Two-sided bounds on the three lowest P° levels of charges −1, −1/2, +3 with masses 1, 3, ∞

Particles 1, 2 and 3 have charges −1, −1/2, +3 and masses 1, 3, ∞, and move in continuous space. With ħ = 1,
H = p₁²/2 + p₂²/6 − 3/r₁ − 1.5/r₂ + 0.5/r₁₂,
where r₁ and r₂ are measured from particle 3.
The P° sector has L = 1 and odd parity. Its continuum starts at E∞ = −4.5, the 1s energy of the pair (1, 3). Enclose its lowest levels E₁ ≤ E₂ ≤ E₃, relative to the binding energies Bₖ = E∞ − Eₖ.

Bounds and the final ranges are rounded outwards (lower ends down, upper ends up). Gaps, shortfalls and percentages come from the printed numbers, unless stated otherwise.

Dropping the repulsion. Removing the positive term 0.5/r₁₂ lowers every level and leaves the hydrogenic energies −4.5/n₁² − 3.375/n₂², of which those with both particles above 1s lie in the continuum. So E₁ ≥ −5.3438 (1s2p), E₂ ≥ −4.8750 (1s3p), E₃ ≥ −4.7110 (1s4p) and E₄ ≥ −4.6350 (1s5p). Particle 1's orbital is named first. The radial functions begin 1s ∝ exp(−3r₁), 2p ∝ r₂ exp(−2.25r₂), 3p ∝ r₂(1 − 0.75r₂) exp(−1.5r₂), 4p ∝ r₂(1 − 1.125r₂ + 0.253r₂²) exp(−1.125r₂) and 5p ∝ r₂(1 − 1.35r₂ + 0.486r₂² − 0.0486r₂³) exp(−0.9r₂).

Bazley's projection. Part of the repulsion can be put back: summed over the lowest j of these states, Cauchy–Schwarz gives 1/r₁₂ ≥ Σ |m⟩(D⁻¹)ₘₙ⟨n| with Dₘₙ = ⟨m|r₁₂|n⟩. For 1s2p, 1s3p, 1s4p and 1s5p,
D ≈ [1.23, −0.366, −0.150, −0.0892; −0.366, 2.83, −0.820, −0.333; −0.150, −0.820, 5.14, −1.41; −0.0892, −0.333, −1.41, 8.13],
0.5D⁻¹ ≈ [0.430, 0.0645, 0.0261, 0.0119; 0.0645, 0.198, 0.0376, 0.0153; 0.0261, 0.0376, 0.110, 0.0209; 0.0119, 0.0153, 0.0209, 0.0659],
whose diagonal keeps 82%, 83%, 81% and 75% of their mean repulsions 0.522, 0.238, 0.136 and 0.0874. Adding such a matrix, unrounded, to the j energies and diagonalizing gives the bounds below, for some of the j tried. States left out keep their energies, and are named in brackets where they set a bound.
j | up to | E₁ ≥ | E₂ ≥ | E₃ ≥ | E₄ ≥
1 | 1s2p | −4.9371 | −4.8750 (1s3p) | −4.7110 (1s4p) | −4.6350 (1s5p)
2 | 1s3p | −4.9332 | −4.7110 (1s4p) | −4.6790 | −4.6350 (1s5p)
3 | 1s4p | −4.9319 | −4.6837 | −4.6350 (1s5p) | −4.5938 (1s6p)
4 | 1s5p | −4.9313 | −4.6835 | −4.6009 | −4.5938 (1s6p)
5 | 1s6p | −4.9309 | −4.6833 | −4.6008 | −4.5689 (1s7p)
6 | 1s7p | −4.9307 | −4.6832 | −4.6008 | −4.5636
14 | 1s15p | −4.9303 | −4.6829 | −4.6007 | −4.5636

Temple and Lehmann. Take the bound on E₄ as ρ = −4.5636. No level lies between E₃ and ρ, so (H − E₃)(H + 4.5636) ≥ 0. Any ψ with ⟨H⟩ < −4.5636 and variance σ² then gives E₃ ≥ ⟨H⟩ − σ²/(−4.5636 − ⟨H⟩). Temple's bound uses the third Rayleigh–Ritz function, and Lehmann's the function that maximizes the right-hand side, among
ψ = [w₂P(Ω) + w₁P(Ω − 2)] exp(−3r₁ − 0.75r₂) + [w₁P(Ω − 1) + w₂P(Ω − 2)] exp(−0.62r₁ − 4.5r₂) + [w₂P(Ω − 2) + w₁P(Ω − 3)] exp(−3.5r₁ − 3.5r₂),
where wⱼ = xⱼ + iyⱼ, and each P(n) is any polynomial of degree n in r₁, r₂, r₁₂ (absent for n < 0). For φ = w₂ exp(−3r₁ − 0.75r₂), with θᵢ the angle at particle i,
Hφ/φ ≈ −4.59375 − 1/r₂ + 0.5/r₁₂,
[H, r₁₂]φ/φ ≈ −5/(3r₁₂) + 3 cos θ₁ + 0.25 cos θ₂ + (1/3)w₁/(w₂r₁₂),
so a factor 1 + 0.375r₁₂ cancels φ's pole at r₁₂ = 0. The table gives the Ritz upper bound, that function's variance, the two lower bounds, and the gap from Lehmann to Ritz.
Ω | terms | Ritz | σ² | Temple | Lehmann | gap/B₃ | seconds
1 | 5 | −3.957 | 0.0526 | – | – | – | 0.01
2 | 17 | −4.595 | 0.00447 | −4.74 | −4.637 | 0.44 | 0.03
3 | 43 | −4.5958 | 0.00139 | −4.639 | −4.608 | 0.13 | 0.1
4 | 89 | −4.59588 | 1.59e-4 | −4.6009 | −4.5980 | 0.022 | 0.3
5 | 161 | −4.59588 | 1.36e-5 | −4.59631 | −4.59611 | 0.0024 | 1
6 | 265 | −4.5958859 | 1.47e-6 | −4.595932 | −4.595911 | 2.6e-4 | 4
Up to Ω = 1 the Ritz value exceeds −4.5636, so no lower bound is given. Interval arithmetic certifies −4.595911 ≤ E₃ ≤ −4.5958859, and the upper bound gives the scale B₃ ≈ 0.09589.

A certificate of 10 terms:
ψ = (1 − 0.46r₂² − 0.0022r₁₂² + 0.087r₂³ + 0.00029r₁₂³) w₂ exp(−3r₁ − 0.75r₂) + (−0.054r₁ + 0.055r₁₂) w₂ exp(−0.62r₁ − 4.5r₂) + (1.3 + r₁ + r₁₂) w₂ exp(−3.5r₁ − 3.5r₂)
has ⟨H⟩ ≈ −4.5923 and σ² ≈ 4.78e-4. Subtracting 4.78e-4/0.0287 gives E₃ ≥ −4.609, which is 0.14 B₃ short of the upper bound. Refitting without each term in turn, with unrounded coefficients, multiplies the shortfall by 2.4, 3.8, 1.0, 5.1, 1.0, 1.0, 1.0, 1.2, 1.3, 1.4. With so few terms the bound is still weaker than Bazley's −4.6007.

What mattered for E₃. With the space at Ω = 4 restricted in one way at a time, the unrounded bounds lie this far from the unrounded Ritz value at Ω = 6, in units of B₃:
restriction | terms | Ritz above | Lehmann below
full space | 89 | 6.1e-5 | 0.021
without exp(−0.62r₁ − 4.5r₂) | 59 | 2.4e-4 | 0.026
without exp(−3.5r₁ − 3.5r₂) | 75 | 0.0015 | 0.064
no r₁₂ in P | 46 | 0.0023 | 0.069
even powers of r₁₂ in P | 59 | 8.3e-4 | 0.066
P linear in r₁₂ | 72 | 1.3e-4 | 0.038
P quadratic in r₁₂ | 84 | 6.1e-5 | 0.021
only the factor w₂ | 55 | 8.2e-4 | 0.033
exact cusps for each factor and exponential | 51 | 0.0076 | 0.077

Level 2. The lower bound on E₃, rounded down, now serves as ρ = −4.596, with
ψ = [w₂P(Ω) + w₁P(Ω − 2)] exp(−3r₁ − 1.7r₂) + [w₁P(Ω − 1) + w₂P(Ω − 2)] exp(−1.4r₁ − 4.5r₂) + [w₂P(Ω − 2) + w₁P(Ω − 3)] exp(−3.5r₁ − 3.5r₂). Its first term has Hφ/φ ≈ −4.9817 − 0.367/r₂ + 0.5/r₁₂.
Ω | terms | Ritz | σ² | Temple | Lehmann | gap/B₂ | seconds
1 | 5 | −4.52 | 0.155 | – | – | – | 0.01
2 | 17 | −4.6523 | 0.0589 | −5.7 | −4.86 | 1.2 | 0.04
3 | 43 | −4.6692 | 0.0119 | −4.84 | −4.683 | 0.080 | 0.1
4 | 89 | −4.6714 | 0.00159 | −4.693 | −4.6725 | 0.0064 | 0.3
5 | 161 | −4.671683 | 1.55e-4 | −4.6738 | −4.671772 | 5.2e-4 | 1
6 | 265 | −4.6717001 | 1.13e-5 | −4.67185 | −4.6717095 | 5.5e-5 | 4
Up to Ω = 1 the Ritz value exceeds −4.596, so no lower bound is given. So −4.6717095 ≤ E₂ ≤ −4.6717001, and the upper bound gives the scale B₂ ≈ 0.1717.

A certificate of 9 terms:
ψ = (1 − 0.77r₂ − 0.055r₁ + 0.67r₂² + 0.06r₁r₁₂ − 0.3r₂³ − 0.015r₁r₂r₁₂) w₂ exp(−3r₁ − 1.7r₂) + (−0.29 + 0.28r₁₂) w₂ exp(−3.5r₁ − 3.5r₂)
has ⟨H⟩ ≈ −4.6662 and σ² ≈ 0.00395. Subtracting 0.00395/0.0702 gives E₂ ≥ −4.723, which is 0.30 B₂ short of the upper bound. Refitted without each term in turn, the shortfall grows by factors of 2.3, 1.6, 1.2, 1.9, 1.3, 4.2, 1.3, 1.2, 1.8. With so few terms the bound is still weaker than Bazley's −4.6829.

Lehmann's bound on E₂ at Ω = 4, with other proved values of ρ, each rounded down, and its shortfall from the upper bound −4.6717001:
level that ρ bounds, and how | ρ | E₂ ≥ | shortfall/B₂
E₃, Bazley, j = 3 | −4.635 | −4.6744 | 0.016
E₃, Bazley, j = 14 | −4.6007 | −4.6727 | 0.0058
E₃, as above | −4.596 | −4.6725 | 0.0047

Level 1. The lower bound on E₂, rounded down, now serves as ρ = −4.672, with
ψ = [w₂P(Ω) + w₁P(Ω − 2)] exp(−3r₁ − 2.5r₂) + [w₁P(Ω − 1) + w₂P(Ω − 2)] exp(−2.1r₁ − 4.5r₂) + [w₂P(Ω − 2) + w₁P(Ω − 3)] exp(−3.5r₁ − 3.5r₂). Its first term has Hφ/φ ≈ −5.5417 + 1/(6r₂) + 0.5/r₁₂.
Ω | terms | Ritz | σ² | Temple | Lehmann | gap/B₁ | seconds
0 | 1 | −4.764 | 0.244 | −7.5 | −7.5 | 7.0 | 0.01
1 | 5 | −4.871 | 0.0477 | −5.12 | −5.04 | 0.43 | 0.01
2 | 17 | −4.8902 | 0.0128 | −4.949 | −4.8992 | 0.023 | 0.04
3 | 43 | −4.89161 | 0.00134 | −4.8978 | −4.89261 | 0.0026 | 0.1
4 | 89 | −4.891689 | 1.05e-4 | −4.89217 | −4.89182 | 3.3e-4 | 0.4
5 | 161 | −4.891693 | 9.84e-6 | −4.891738 | −4.891711 | 4.6e-5 | 1
6 | 265 | −4.89169319 | 1.564e-6 | −4.8917004 | −4.8916965 | 8.5e-6 | 4
At Ω = 2, by the unrounded values, Lehmann gives up about 0.0023 in ⟨H⟩ to cut σ² from 0.0128 to 0.00243. So −4.8916965 ≤ E₁ ≤ −4.89169319, and the upper bound gives the scale B₁ ≈ 0.3917.

A certificate of 8 terms:
ψ = (r₂ − 0.15r₁r₂ + 0.17r₁r₁₂ − 0.011r₁₂² + 0.24r₂³) w₂ exp(−3r₁ − 2.5r₂) + (0.65 + 0.38r₁ + 0.27r₁₂) w₂ exp(−3.5r₁ − 3.5r₂)
has ⟨H⟩ ≈ −4.8904 and σ² ≈ 0.00461. Subtracting 0.00461/0.2184 gives E₁ ≥ −4.912, which is 0.052 B₁ short of the upper bound. Refitted without each term in turn, the shortfall grows by factors of 9.0, 2.3, 3.0, 1.1, 3.0, 7.4, 4.8, 3.0.

Uncertified moments of three trial functions for E₁, where a cusp is the mean logarithmic slope of ψ at contact:
function | Ritz, Ω = 2 | Lehmann, Ω = 2 | Ritz, Ω = 6
⟨r₁⟩ | 0.5049 | 0.5050 | 0.5039
⟨r₂⟩ | 1.523 | 1.431 | 1.575
⟨r₁₂⟩ | 1.627 | 1.541 | 1.677
⟨1/r₁₂⟩ | 0.7708 | 0.8078 | 0.7574
cusp in r₁ (Kato's value: −3) | −2.999 | −2.998 | −3.000

Bazley's slack. At j = 14, with an eigenvector of about 0.968 1s2p − 0.25 1s3p − 0.053 1s4p − 0.025 1s5p + …, the bound E₁ ≥ −4.9303 falls short of the best upper bound by 0.099 B₁. By the unrounded bounds, adding the single state 2s2p recovers 3.6% of the shortfall, 2p2s 3.6%, 2s3p 0.11%, 2p3s 0.0062%, 2p3d 3.3% and 3s2p 0.29%. These gains needn't add, and these states together recover 10%.

What follows. Far out, particle 2 feels −1/r and has reduced mass 3, so B = 1.5/ν² defines an effective quantum number ν. The last 3 columns show how far each lower bound falls short of the best upper one, divided by that level's scale.
k | Bₖ | ν | no repulsion | Bazley | Lehmann
1 | 0.39169319 to 0.39169650 | 1.956 to 1.957 | 1.2 | 0.099 | 8.5e-6
2 | 0.1717001 to 0.1717095 | 2.955 to 2.956 | 1.2 | 0.065 | 5.5e-5
3 | 0.0958859 to 0.0959110 | 3.954 to 3.956 | 1.2 | 0.050 | 2.6e-4